Classical Heisenberg spins on the ABC-stacked kagome lattice, with J₁, J₂, J₃ and J₄

The infinite ABC-stacked kagome lattice has sites (3,0,0), (1,1,0), (0,1,1), repeated with periods (2,0,1), (0,2,−1) and (−2,2,1), with metric R² = x² + xy + y² + 4z². Each site has a classical unit vector S in three dimensions, and H = Σ J Sᵢ·Sⱼ, counting each pair once, with couplings labelled by symmetry class.

class | R² | example | pairs per site
1 | 3 | (3,0,0) to (1,1,0) | 2
2 | 5 | (1,1,0) to (0,1,1) | 2
3 | 8 | (−2,1,0) to (0,1,1) | 2
4 | 9 | (3,0,0) to (0,3,0) | 2

Bound the ground-state energy per site, E₀, for (J₁, J₂, J₃, J₄) = (5, −3, −1, 2), (5, −3, 1, 1), (−8, −2, 1, 4) and (−4, 1, −1, −1).

Decimal bounds are rounded outwards (lower ones down, upper ones up). The field that saturates the spins is rounded up, and gaps come from the printed bounds.

The Luttinger–Tisza method relaxes |S| = 1 on every site to ⟨|S|²⟩ = 1 on average. The energy is then a quadratic form in Fourier modes, so E₀ ≥ min λ(k), where λ is the lowest eigenvalue of Λ = ½ Σ J e^(ik·r), summed over the separations r from one sublattice to another. Here k·r = ux + vy + wz, and the sublattices are those of (1,1,0), (0,1,1) and (3,0,0). The nonzero upper entries are
Λ₁₁ = J₃(cos(2u+w) + cos(2v−w))
Λ₁₂ = J₁ cos(u−2v) + J₂ cos(u−w) + J₄ cos 3u
Λ₁₃ = J₁ cos(2u−v) + J₂ cos(v+w) + J₄ cos 3v
Λ₂₂ = J₃(cos(2u+w) + cos(2u−2v−w))
Λ₂₃ = J₁ cos(u+v) + J₂ cos(u−v+w) + J₄ cos(3u−3v)
Λ₃₃ = J₃(cos(2u−2v−w) + cos(2v−w))

Symmetric points of the zone, with some exact eigenvalues, are:
k₁ = (0°, 0°, 0°): 2J₃ − J₁ − J₂ − J₄ (×2), 2J₁ + 2J₂ + 2J₃ + 2J₄
k₂ = (−30°, 30°, 60°): J₄ − J₁ − J₂, J₁ + J₂ − J₄, 2J₃
k₃ = (30°, −30°, 120°): −2J₃, J₁ − J₂ − J₄, J₂ + J₄ − J₁
k₄ = (0°, 0°, 180°): J₂ − J₁ − 2J₃ − J₄ (×2), 2J₁ − 2J₂ − 2J₃ + 2J₄

For (5, −3, −1, 2), in terms of each class's mean C = ⟨Sᵢ·Sⱼ⟩, the energy per site is E = 10C₁ − 6C₂ − 2C₃ + 4C₄ ≥ −22. A squared sum of the spins a, b, c, … of a cluster is never negative, and averaging it over the cluster's symmetry images constrains these means. Brackets give the classes of its pairs. Elaborate squares can do better than simple ones, but are listed only where they match the best bound from λ.
On the equilateral triangle a (2,−1,0), b (3,0,0), c (1,1,0) [all pairs in class 1], ⟨|a + b + c|²⟩ = 3 + 6C₁, so L₁ = 1 + 2C₁ ≥ 0.
On the triangle a (1,1,0), b (0,1,1), c (1,2,1) [bc in class 1; ab, ac in 2], L₂ = ⟨|b + c − a|²⟩ = 3 + 2C₁ − 4C₂ ≥ 0.
On the tetrahedron a (3,0,0), b (1,1,0), c (0,3,0), d (1,2,1) [ab, bc in 1; bd, cd in 2; ad in 3; ac in 4], ⟨|a + b + c − d|²⟩ = 4 + 4C₁ − 4C₂ − 2C₃ + 2C₄, so L₃ = 2 + 2C₁ − 2C₂ − C₃ + C₄ ≥ 0.
On (1,−2,0), (−2,1,0), (1,1,0) [all pairs in class 4], ⟨|a + b + c|²⟩ = 3 + 6C₄, so L₄ = 1 + 2C₄ ≥ 0. So E + 9 = (5/2)L₁ + (1/2)L₂ + 2L₃ + L₄ ≥ 0.
In floating point, λ = −6, −2, −6, −8 at the symmetric points. The least found is −8.0287, at k = (10.3°, 5.2°, 145.5°). A grid of N steps along each reciprocal period misses at most B(2π/N)²/8, where B sums bounds on Λ's second derivatives in those phases. With B = 33/2, the grids N = 8, 64, 8192 (refined only where needed, in interval arithmetic) have the least λ = −8, −8.0270, −8.02868, and so prove E₀ ≥ −9.3, −8.047, −8.0287, in 1 s. The eigenvector there would need |S|² = (0.506, 0.506, 1.988) on the sublattices.
Coplanar spins at azimuth k·r + φ on the site at r (one φ for each sublattice), with k = (0°, 0°, 180°), φ = (0°, −120°, 120°), all at polar angle 90° (as whenever none is given), have C = (−1/2, 1/2, −1, −1/2) and E = −8. So −8.0287 ≤ E₀ ≤ −8. Relative to the size of the upper bound, the gaps were 175% (bonds), 13% (squares) and 0.36% (Luttinger–Tisza). The lower bound used only ⟨|S|²⟩ = 1, so it holds for every mode. The uniform mode has eigenvalue 6, so at magnetization M, E ≥ −8.0287 + 14.0287M², and a field h ≥ 28.06, which adds −hM, saturates the spins.

For (5, −3, 1, 1), E = 10C₁ − 6C₂ + 2C₃ + 2C₄ ≥ −20. Better, E + 11 = (7/2)L₁ + (3/2)L₂ + L₄ + 2(1 + C₃) ≥ 0.
Here λ = −1, −1, −7, −11 at the symmetric points. The least found is −11, at k₄.
Coplanar spins with k = (0°, 0°, 180°), φ = (0°, 120°, −120°) have C = (−1/2, 1/2, −1, −1/2) and E = −11. So E₀ = −11. The gaps were 82% (bonds) and 0 (squares).

For (−8, −2, 1, 4), E = −16C₁ − 4C₂ + 2C₃ + 8C₄ ≥ −30.
On (3,0,0), (1,1,0), (0,3,0) [ab, bc in 1; ac in 4], L₅ = ⟨|a − b + c|²⟩ = 3 − 4C₁ + 2C₄ ≥ 0.
On the rectangle a (2,−1,0), b (1,1,0), c (1,−1,1), d (0,1,1) [ab, cd in 1; ac, bd in 2; ad, bc in 3], ⟨|b + c − a − d|²⟩ = 4 − 4C₁ − 4C₂ + 4C₃, so L₆ = 1 − C₁ − C₂ + C₃ ≥ 0.
On a (1,−2,0), b (3,0,0), c (1,1,0), d (−1,2,0), e (0,1,1) [bc, cd in 1; ce, de in 2; ac in 4; ae, be in a further class 5, with R² = 11; ab, bd in a further class 6, with R² = 12; ad in a further class 6′, with R² = 12], ⟨|a − b + c + d − e|²⟩ = 5 − 4C₂ + 2C₄ − 4C₆ + 2C₆′ ≥ 0. On a (2,−1,0), b (3,0,0), c (1,1,0), d (−1,2,0), e (0,3,0) [ab, ac, bc, cd, ce, de in 1; ad, be in 4; ae, bd in 6], ⟨|a + b − 2c + d + e|²⟩ = 8 − 12C₁ + 4C₄ + 4C₆, so 2 − 3C₁ + C₄ + C₆ ≥ 0. On the regular hexagon a (3,0,0), b (1,1,0), c (4,1,0), d (0,3,0), e (3,3,0), f (1,4,0) [ab, ac, bd, ce, df, ef in 1; ad, ae, bc, bf, cf, de in 4; af, be, cd in 6′], ⟨|b + c + f − a − d − e|²⟩ = 6 − 12C₁ + 12C₄ − 6C₆′, so 1 − 2C₁ + 2C₄ − C₆′ ≥ 0. Adding these three with weights 1, 4 and 2 cancels C₆ and C₆′ and leaves L₇ = 15 − 16C₁ − 4C₂ + 10C₄ ≥ 0. So E + 14 = (3/2)L₅ + 2L₆ + (1/2)L₇ ≥ 0.
Here λ = −10, −14, −10, −6 at the symmetric points. The least found is −14, at k₂.
Coplanar spins with k = (−38.5°, 38.5°, 127.3°), φ = (0°, 180°, 180°) have C = (0.62034, 0.85922, 0.49116, 0.07723) and E ≤ −11.7621. Noncoplanar spins, optimized in the 24-site cell with periods (4,0,2), (0,4,−2), (−4,4,2) (directions not listed), have C = (1/2, 1/2, 0, −1/2) and E = −14. So E₀ = −14. The gaps were 114% (bonds) and 0 (squares).

For (−4, 1, −1, −1), E = −8C₁ + 2C₂ − 2C₃ − 2C₄ ≥ −14.
On the sites of L₆, ⟨|a − b + c − d|²⟩ = 4 − 4C₁ + 4C₂ − 4C₃, so L₈ = 1 − C₁ + C₂ − C₃ ≥ 0. So E + 10 = 2L₈ + 6(1 − C₁) + 2(1 − C₄) ≥ 0.
Here λ = −10, −2, −4, −10 at the symmetric points. The least found is −10, at k₁ and k₄.
Collinear spins with k = (0°, 0°, 180°), φ = (0°, 0°, 0°) have C = (1, −1, −1, 1) and E = −10. So E₀ = −10. The gaps were 40% (bonds) and 0 (squares).